Two-electron density-matrix bounds for chlorous acid (HOClO), (6e, 6o)

The model geometry is C1, with these bond lengths in Å: Cl–O1 1.72; Cl–O2 1.52; O1–H 0.97. Angles: O2–Cl–O1 114°, H–O1–Cl 104°. Dihedral: H–O1–Cl–O2 75°. H is the Coulomb Hamiltonian of 6 electrons in the 6 natural orbitals of a singlet CASSCF/cc-pVDZ solution, with 14 inner orbitals kept full. This finite model is defined by its integrals in double precision, and its lower bounds say nothing about the continuum.

Orbitals (main atomic weights):
1: σ(O1–H); O1 2p 65%, H 1s 29%
2: σ(Cl–O2); O2 2p 55%, Cl 3p 40%
3: mixed; O2 2p 73%, O1 2p 17%
4: σ*(Cl–O1); Cl 3p 34%, O1 2p 23%, O2 2p 21%, non-valence 14%
5: σ*(Cl–O2); Cl 3p 42%, O2 2p 37%
6: σ*(O1–H); H 1s 60%, O1 2p 24%

The determinant Φ with occupations |222000⟩ lies at −609.5671 hartree. E is H's lowest singlet eigenvalue, in millihartree (mEh) from there, and −E will be called the correlation energy. How closely does each positivity condition bound E, and what does it forbid?

Energy bounds are rounded outwards (lower ones down, upper ones up). The gaps and percentages that follow come from the printed numbers, and are rounded down where marked ≥.

⟨H⟩ is linear in the one- and two-electron density matrices (the moments), so its minimum under conditions that every state obeys is a lower bound, here certified in interval arithmetic. The minimizing moments are called the optimum. With annihilators a, occupations n = a†a and their total N, ⟨B†B⟩ ≥ 0 for any linear combination B of monomials aa (D), a†a† (Q) or a†a (G). For aaa (T1) or a†aa (T2), the three-electron terms cancel in ⟨B†B + BB†⟩ ≥ 0. The moments are spin-invariant, and obey the sum rules ⟨X(N − 6)⟩ = ⟨XS_z⟩ = 0 for X = 1 or a†a. So the 6 electrons form 6 singlet and 9 triplet pairs, as do the 6 holes. The 372 distinct moments fill blocks of these sizes.
operators | size
D, Q, spin 0 | 21
D, Q, spin 1 | 15
G, spin 0 | 36
G, spin 1 | 36
T1, spin 1/2 | 70
T1, spin 3/2 | 20
T2, spin 1/2 | 216
T2, spin 3/2 | 90

H couples Φ by V = 173 mEh to a function with occupations |220200⟩ that lies Δ = 899 above it, so those two alone reach about Δ/2 − √(V² + Δ²/4) = −32. Full CI (175 singlet functions) gives a state Ψ with the leading weights |222000⟩ 0.939, |220200⟩ 0.022, |211110⟩ 0.016, |202020⟩ 0.0099, |022002⟩ 0.0094, |121101⟩ 0.0013 and occupations 1.978, 1.961, 1.934, 0.065, 0.039, 0.022. Ψ proves E ≤ −101.304 and is numerically exact, so a lower bound's gap to that is its own slack. Among cheaper upper bounds, CISD (55 functions) gives −96.2, CISDT (120 functions) gives −97.2 and CISDTQ (165 functions) gives −101.233.

In the ladder, Pauli caps each spin orbital at one electron. An eigenvalue is the least value of a condition's mean square over B with coefficients of norm 1, and the last column has those below −10⁻⁵ of the next two conditions, at each optimum.
conditions | E ≥ | gap | gap over −E | seconds | eigenvalues
D | −3413 | 3311.696 | 3269% | 0.1 | Q −2.0, G −6.0
D+Pauli | −2220 | 2118.696 | 2091% | 0.1 | Q −1.0, G −3.3
DQ | −377 | 275.696 | 272% | 0.1 | G −0.93, T1 −0.24
DG | −107.41 | 6.106 | 6.0% | 0.2 | Q −0.024, T1 −0.024
DQG | −105.44 | 4.136 | 4.1% | 0.3 | T1 −0.0063, T2 −0.012
DQG+T1 | −103.250 | 1.946 | 1.9% | 0.6 | T2 −0.0042
DQG+T2 | −101.737 | 0.433 | 0.43% | 2.7 | T1 −0.00001
DQG+T1+T2 | −101.734 | 0.430 | 0.42% | 2.9 | –

D alone lets orbital 1 [σ(O1–H)] hold 2.92 electrons, and Pauli closes 36% of the D gap.

The D+Pauli optimum violates Q, for example on orbital 1 [σ(O1–H)]. For B = a†₁↑a†₁↓, B†B = (1−n₁↑)(1−n₁↓) = 1 − n₁↑ − n₁↓ + n₁↑n₁↓ has the mean 0.010 in Ψ, but −0.965 in that optimum. In all, Q closes 87% of the D+Pauli gap. Imposing this inequality alone gives E ≥ −1482, or 40% of the gain from Q.

The DQ optimum violates G, for example on orbitals 2 [σ(Cl–O2)], 3 [mixed], 4 [σ*(Cl–O1)] and 5 [σ*(Cl–O2)]. Take B₁ = a†₄↑a₃↑, B₂ = a†₃↓a₄↓ and B₃ = a†₂↑a₅↑.
rounded mean of | Ψ | DQ
B₁†B₁ = n₃↑(1−n₄↑) = n₃↑ − n₃↑n₄↑ | 0.967 | 0.883
B₂†B₂ = (1−n₃↓)n₄↓ = n₄↓ − n₃↓n₄↓ | 0.032 | 0.116
B₃†B₃ = (1−n₂↑)n₅↑ = n₅↑ − n₂↑n₅↑ | 0.019 | 0.113
B₁†B₂ = a†₃↑a₄↑a†₃↓a₄↓ = a†₃↑a†₃↓a₄↓a₄↑ | −0.148 | −0.346
B₁†B₃ = a†₃↑a₄↑a†₂↑a₅↑ = −a†₂↑a†₃↑a₅↑a₄↑ | −0.054 | −0.315
B₂†B₃ = a†₄↓a₃↓a†₂↑a₅↑ = −a†₂↑a†₄↓a₅↑a₃↓ | 0.013 | 0.001
For B = B₁ + B₂ + B₃, the last column gives ⟨B†B⟩ = 0.883 + 0.116 + 0.113 − 2×0.346 − 2×0.315 + 2×0.001 = −0.208, against 0.640 in Ψ. In all, G closes 98% of the DQ gap. Imposing this 3×3 block alone gives E ≥ −350, or 9.9% of the gain from G. All of G on these 4 orbitals gives E ≥ −242.3, or 50% of that gain.

The DG optimum violates Q, for example on orbitals 1 [σ(O1–H)], 3 [mixed] and 4 [σ*(Cl–O1)]. Take B₁ = a†₄↑a†₄↓, B₂ = a†₃↑a†₃↓ and B₃ = a†₁↑a†₁↓.
rounded mean of | Ψ | DG
B₁†B₁ = (1−n₄↑)(1−n₄↓) = 1 − n₄↑ − n₄↓ + n₄↑n₄↓ | 0.959 | 0.959
B₂†B₂ = (1−n₃↑)(1−n₃↓) = 1 − n₃↑ − n₃↓ + n₃↑n₃↓ | 0.024 | 0.024
B₃†B₃ = (1−n₁↑)(1−n₁↓) = 1 − n₁↑ − n₁↓ + n₁↑n₁↓ | 0.010 | 0.010
B₁†B₂ = a₄↓a₄↑a†₃↑a†₃↓ = a†₃↑a†₃↓a₄↓a₄↑ | −0.148 | −0.158
B₁†B₃ = a₄↓a₄↑a†₁↑a†₁↓ = a†₁↑a†₁↓a₄↓a₄↑ | −0.005 | −0.046
B₂†B₃ = a₃↓a₃↑a†₁↑a†₁↓ = a†₁↑a†₁↓a₃↓a₃↑ | 0.001 | −0.005
For B = B₁ + 4B₂ + 3B₃, the last column gives ⟨B†B⟩ = 0.959 + 16×0.024 + 9×0.010 − 8×0.158 − 6×0.046 − 24×0.005 = −0.227, against 0.243 in Ψ. In all, Q closes 32% of the DG gap. Imposing this 3×3 block alone gives E ≥ −107.24, or 8.6% of the gain from Q. All of Q on these 3 orbitals gives E ≥ −107.21, or 10% of that gain.

The DQG optimum violates T1, for example on orbitals 2 [σ(Cl–O2)], 5 [σ*(Cl–O2)] and 6 [σ*(O1–H)]. Take B₁ = a₆↑a₅↓a₅↑ and B₂ = a₆↑a₂↓a₂↑ (braces are anticommutators).
rounded mean of | Ψ | DQG
{B₁†, B₁} = n₅↑n₅↓n₆↑ + (1−n₅↑)(1−n₅↓)(1−n₆↑) = 1 − n₅↑ − n₅↓ − n₆↑ + n₅↑n₅↓ + n₅↑n₆↑ + n₅↓n₆↑ | 0.962 | 0.976
{B₂†, B₂} = n₂↑n₂↓n₆↑ + (1−n₂↑)(1−n₂↓)(1−n₆↑) | 0.021 | 0.008
{B₁†, B₂} = [n₆↑ + (1−n₆↑)]a†₅↑a†₅↓a₂↓a₂↑ = a†₅↑a†₅↓a₂↓a₂↑ | −0.102 | −0.111
In the last column the cross term's size exceeds the Cauchy–Schwarz limit √(0.976×0.008) = 0.088. For B = B₁ + 7B₂, ⟨B†B + BB†⟩ = 0.976 + 49×0.008 − 14×0.111 = −0.186, against 0.563 in Ψ. In all, T1 closes 53% of the DQG gap. Imposing this 2×2 block alone gains next to nothing. All of T1 on these 3 orbitals gives E ≥ −105.42, or 0.9% of the gain from T1.

The DQG optimum violates T2, for example on orbitals 1 [σ(O1–H)], 2 [σ(Cl–O2)] and 5 [σ*(Cl–O2)]. Take B₁ = a†₁↓a₅↓a₅↑ and B₂ = a†₁↓a₂↓a₂↑.
rounded mean of | Ψ | DQG
{B₁†, B₁} = (1−n₁↓)n₅↑n₅↓ + n₁↓(1−n₅↑)(1−n₅↓) = n₁↓ − n₁↓n₅↑ − n₁↓n₅↓ + n₅↑n₅↓ | 0.962 | 0.976
{B₂†, B₂} = (1−n₁↓)n₂↑n₂↓ + n₁↓(1−n₂↑)(1−n₂↓) | 0.022 | 0.008
{B₁†, B₂} = [(1−n₁↓) + n₁↓]a†₅↑a†₅↓a₂↓a₂↑ = a†₅↑a†₅↓a₂↓a₂↑ | −0.102 | −0.111
In the last column the cross term's size exceeds the Cauchy–Schwarz limit √(0.976×0.008) = 0.088. For B = B₁ + 7B₂, ⟨B†B + BB†⟩ = 0.976 + 49×0.008 − 14×0.111 = −0.186, against 0.612 in Ψ. In all, T2 closes 90% of the DQG gap. Imposing this 2×2 block alone gains next to nothing. All of T2 on these 3 orbitals gives E ≥ −105.41, or 0.8% of the gain from T2.

The DQG+T1 optimum violates T2, for example on orbitals 1 [σ(O1–H)], 2 [σ(Cl–O2)] and 6 [σ*(O1–H)]. Take B₁ = a†₁↓a₆↓a₆↑, B₂ = n₁↓a₁↑, B₃ = n₂↓a₁↑ and B₄ = n₆↑a₁↑, with {B₁†, B₃} = 0.
rounded mean of | Ψ | DQG+T1
{B₁†, B₁} = (1−n₁↓)n₆↑n₆↓ + n₁↓(1−n₆↑)(1−n₆↓) = n₁↓ − n₁↓n₆↑ − n₁↓n₆↓ + n₆↑n₆↓ | 0.998291 | 0.997892
{B₂†, B₂} = n₁↑n₁↓ + (1−n₁↑)n₁↓ | 0.989150 | 0.988845
{B₃†, B₃} = n₁↑n₂↓ + (1−n₁↑)n₂↓ | 0.980578 | 0.979412
{B₄†, B₄} = n₁↑n₆↑ + (1−n₁↑)n₆↑ | 0.010779 | 0.011053
{B₁†, B₂} = a†₆↑a†₆↓a₁↓a†₁↓a₁↓a₁↑ = a†₆↑a†₆↓a₁↓a₁↑ | −0.098943 | −0.099224
{B₁†, B₄} = a†₆↑a₆↑a₁↑a†₆↑a†₆↓a₁↓ = −a†₆↑a†₆↓a₁↓a₁↑ | 0.098943 | 0.099224
{B₂†, B₃} = n₁↑n₁↓n₂↓ + (1−n₁↑)n₁↓n₂↓ = n₁↓n₂↓ | 0.969944 | 0.972432
{B₂†, B₄} = n₁↑n₁↓n₆↑ + (1−n₁↑)n₁↓n₆↑ = n₁↓n₆↑ | 0.000718 | 0.000904
{B₃†, B₄} = n₁↑n₂↓n₆↑ + (1−n₁↑)n₂↓n₆↑ = n₂↓n₆↑ | 0.010538 | 0.006856
For B = 11B₁ + 25B₂ − 24B₃ − 85B₄, the last column gives ⟨B†B + BB†⟩ = 121×0.997892 + 625×0.988845 + 576×0.979412 + 7225×0.011053 − 550×0.099224 − 1870×0.099224 − 1200×0.972432 − 4250×0.000904 + 4080×0.006856 = −0.137706, against 18.271844 in Ψ. In all, T2 closes 78% of the DQG+T1 gap. Imposing this 4×4 block alone gains next to nothing. All of T2 on these 3 orbitals gains next to nothing.

The optima's moments, here and above, are uncertified. In this selection, n with no arrow counts both spins, and S is an orbital's spin.
rounded mean of | Ψ | DQG+T1+T2 | DQG+T1 | DQG | DQ
n₁ | 1.978 | 1.978 | 1.978 | 1.977 | 1.865
n₂ | 1.961 | 1.960 | 1.959 | 1.957 | 1.773
n₃ | 1.934 | 1.934 | 1.932 | 1.929 | 1.767
n₄ | 0.065 | 0.065 | 0.068 | 0.071 | 0.233
n₅ | 0.039 | 0.041 | 0.042 | 0.043 | 0.227
n₆ | 0.022 | 0.022 | 0.022 | 0.023 | 0.135
a†₄↑a†₄↓a₃↓a₃↑ | −0.148 | −0.148 | −0.151 | −0.158 | −0.346
a†₅↑a†₅↓a₂↓a₂↑ | −0.102 | −0.104 | −0.104 | −0.111 | −0.247
a†₆↑a†₆↓a₁↓a₁↑ | −0.099 | −0.099 | −0.099 | −0.100 | −0.146
S₃·S₄ | −0.012 | −0.012 | −0.013 | −0.011 | −0.012
S₂·S₅ | −0.011 | −0.011 | −0.013 | −0.012 | −0.002

So −101.734 ≤ E ≤ −101.304. CISD provably holds at least 96.2/105.44 ≥ 91.2% of the correlation energy by DQG, and 96.2/101.734 ≥ 94.5% by DQG+T1+T2.